Two qubits with XX coupling, and two modes with transverse coupling

With Pauli matrices X, Y, Z and untruncated oscillators a and b, in units of a's quantum,
H = 0.5(Z₁ + Z₂) + 0.25X₁X₂ + a†a + 0.5b†b + 0.6(X₁ − X₂)(a + a†) + 0.4(X₁ + X₂)(b + b†).
Bound the ground energy E from below, by sums of squares and by constraints on the ground state's moments.

Bounds are rounded outwards (lower ones down, upper ones up). Gaps and percentages come from the printed numbers, unless stated otherwise.

H is real and commutes with Z₁Z₂(−1)^(a†a + b†b) and the relabelling (2 → 1, 1 → 2, a → −a). A Ritz state with up to 12 quanta gives E ≤ −1.9123424, which is S ≈ 0.882 below the uncoupled level at −1.0308. Dropping the squares A†A with A = 0.6(X₁ − X₂) + a and 0.5A†A with A = 0.8(X₁ + X₂) + b leaves −1.36 + 0.5(Z₁ + Z₂) + 0.33X₁X₂, so E ≥ −2.4131, a gap of 0.57 S.

Any other squares A†A may be dropped too, if what remains acts on the qubits alone. Letting A combine a, a†, b, b† and qubit operators of the same symmetry gives −2.0032, closing 82% of that gap. Further terms in A, the best pair first, with the runners-up in brackets:
Z₁Z₂a and Z₁Z₂a†: −1.9869, 85% closed (in their place, the pair with X₁X₂a would reach about −1.9870 and that with X₁X₂b −1.9896).
(Z₁a − Z₂a) and (Z₁a† − Z₂a†): −1.9615, 90% closed (in their place, the pair with X₁X₂b would reach about −1.9716 and that with X₁X₂a −1.9722).
X₁X₂b and X₁X₂b†: −1.9452, 93% closed (in their place, the pair with (i(X₁Y₂a − Y₁X₂a)) would reach about −1.9517 and that with (Z₁a + Z₂a) −1.9532).
(Z₁a + Z₂a) and (Z₁a† + Z₂a†): −1.9369, 95% closed (in their place, the pair with X₁X₂a would reach about −1.9385 and that with Y₁Y₂a −1.9385).
(i(X₁Y₂a + Y₁X₂a)) and (i(X₁Y₂a† + Y₁X₂a†)): −1.9264, 97% closed (in their place, the pair with X₁X₂a would reach about −1.9328 and that with Y₁Y₂a −1.9328).

Pruned and rounded, such a certificate is H = R + Σ Qᵢⱼvᵢ†vⱼ, with Q positive semidefinite and given by its lower triangle:
v = (X₁Z₂ − Z₁X₂, i(Y₁Z₂ − Z₁Y₂), a, a†, Z₁Z₂a, Z₁Z₂a†),
Q = [0.048; −0.124, 0.373; 0.018, −0.021, 0.032; −0.015, 0.022, −0.022, 0.018; −0.168, 0.547, 0.008, 0.003, 0.862; −0.027, 0.054, −0.027, 0.021, 0.046, 0.03].
v = (X₁ + X₂, i(Y₁ + Y₂), b, b†, Z₁a − Z₂a, Z₁a† − Z₂a†, X₁X₂b, X₁X₂b†),
Q = [0.428; −0.126, 0.041; 0.204, −0.053, 0.211; 0.169, −0.053, 0.06, 0.075; 0.072, −0.022, 0.029, 0.03, 0.015; −0.069, 0.021, −0.03, −0.029, −0.012, 0.014; −0.119, 0.046, −0.062, −0.061, −0.025, 0.026, 0.158; 0.146, −0.046, 0.061, 0.062, 0.026, −0.025, −0.06, 0.056].
Expanding reproduces H's terms with oscillators, for example:
X₁a: 0.547 + 0.054 − 0.022 + 0.021 = 0.6
X₁b: 0.204 + 0.169 − 0.119 + 0.146 = 0.4
a†a: 0.032 + 0.018 + 0.862 + 0.03 + 2·0.015 + 2·0.014 = 1
b†b: 0.211 + 0.075 + 0.158 + 0.056 = 0.5
iY₁a: 0.168 − 0.027 − 0.072 − 0.069 = 0
iY₁b: 0.053 − 0.053 = 0
X₁Z₂a: 0.018 − 0.015 − 0.072 + 0.069 = 0
iY₁Z₂a: 0.021 + 0.022 − 0.022 − 0.021 = 0
X₁Z₂b: −0.046 + 0.046 = 0
a²: −0.022 + 0.046 − 2·0.012 = 0
What remains is R = −1.987 + 0.016X₁X₂ + 0.014(Y₁Y₂ − Z₁Z₂), whose lowest eigenvalue gives E ≥ −2.003. This short version closes 82% of the first gap.

Allowing every A that is linear in the oscillators is the same as minimizing ⟨H⟩ over moments of degree 2 with all ⟨A†A⟩ ≥ 0, and gives −1.9246. An eigenstate also has ⟨[H, O]⟩ = 0, which that optimum violates. Of the most violated cases, these four gain most, with shares from unrounded bounds:
[H, X₁b] = −0.4 − 0.4X₁X₂ − 0.5X₁b + iY₁b has the mean 0.024. Imposed alone, it closes 21% of what is left.
[H, X₁X₂b²] = −0.8(X₁b + X₂b) − X₁X₂b² + i(X₁Y₂b² + Y₁X₂b²) has the mean −0.11. Imposed alone, it closes 18% of what is left.
[H, X₁Z₂a] = −0.6Z₂ + 0.6iX₁Y₂ − 0.5iY₂a − X₁Z₂a + iY₁Z₂a + 1.2i(X₁Y₂a² + X₁Y₂a†a) − 0.8i(X₁Y₂ab + X₁Y₂b†a) has the mean −0.081. Imposed alone, it closes 16% of what is left.
[H, iY₁a] = −0.6Z₁ + 0.6iY₁X₂ + X₁a − iY₁a − 0.5Z₁X₂a − 1.2(Z₁a² + Z₁a†a) − 0.8(Z₁ab + Z₁b†a) has the mean 0.082. Imposed alone, it closes 4.5% of what is left.
A ground state has ⟨O†[H, O]⟩ ≥ 0 as well, since O cannot lower its energy. The cases that limit the fourth moments are
O = a²: ⟨1.2(X₁a†²a − X₂a†²a) + 2a†²a²⟩ ≤ 0.
O = ab: ⟨0.4(X₁a†b†a + X₂a†b†a) + 0.6(X₁a†b†b − X₂a†b†b) + 1.5a†b†ab⟩ ≤ 0.
O = b²: ⟨0.8(X₁b†²b + X₂b†²b) + b†²b²⟩ ≤ 0.

In the table O runs over the products whose commutator fits the degree, and ⟨Oᵢ†[H, Oⱼ]⟩ is a positive matrix.
constraints | moments | lower bound | gap/S | time
degree 2: squares | 38 | −1.9246 | 0.014 | 10 ms
and [H, O] | 38 | −1.9168 | 0.0051 | 10 ms
and O†[H, O] | 38 | −1.9168 | 0.0051 | 50 ms
degree 4: squares alone | 157 | −1.9246 | 0.014 | 0.1 s
and O†[H, O] for O = a², ab, b² | 157 | −1.9135 | 0.0013 | 90 ms
and [H, O] | 157 | −1.91270 | 4.1e-4 | 0.1 s
and O†[H, O] | 157 | −1.9123436 | 1.4e-6 | 0.6 s
Squares of degree 4 alone gain nothing, as their quartic terms cannot cancel. The solver's residuals are bounded with the ground state's ‖aᵏψ‖ ≤ 1.2ᵏ and ‖bᵏψ‖ ≤ 1.6ᵏ, which follow from taking those powers for O. Maximizing ⟨H⟩ under the last row's constraints gives E ≤ −1.912272 with no trial state.

With ⟨H⟩ held below the Ritz bound, the sixth row encloses these moments of the equal mixture of ground states:
moment | first row's optimum (uncertified) | proved
⟨Z₁⟩ | −0.452 | [−0.446, −0.442]
⟨X₁X₂⟩ | −0.713 | [−0.753, −0.746]
⟨X₁a⟩ | −0.915 | [−0.932, −0.925]
⟨X₁b⟩ | −0.098 | [−0.058, −0.054]
⟨a²⟩ | 1.098 | [1.110, 1.118]
⟨a†a⟩ | 1.014 | [1.015, 1.026]
⟨b†b⟩ | 0.088 | [0.030, 0.034]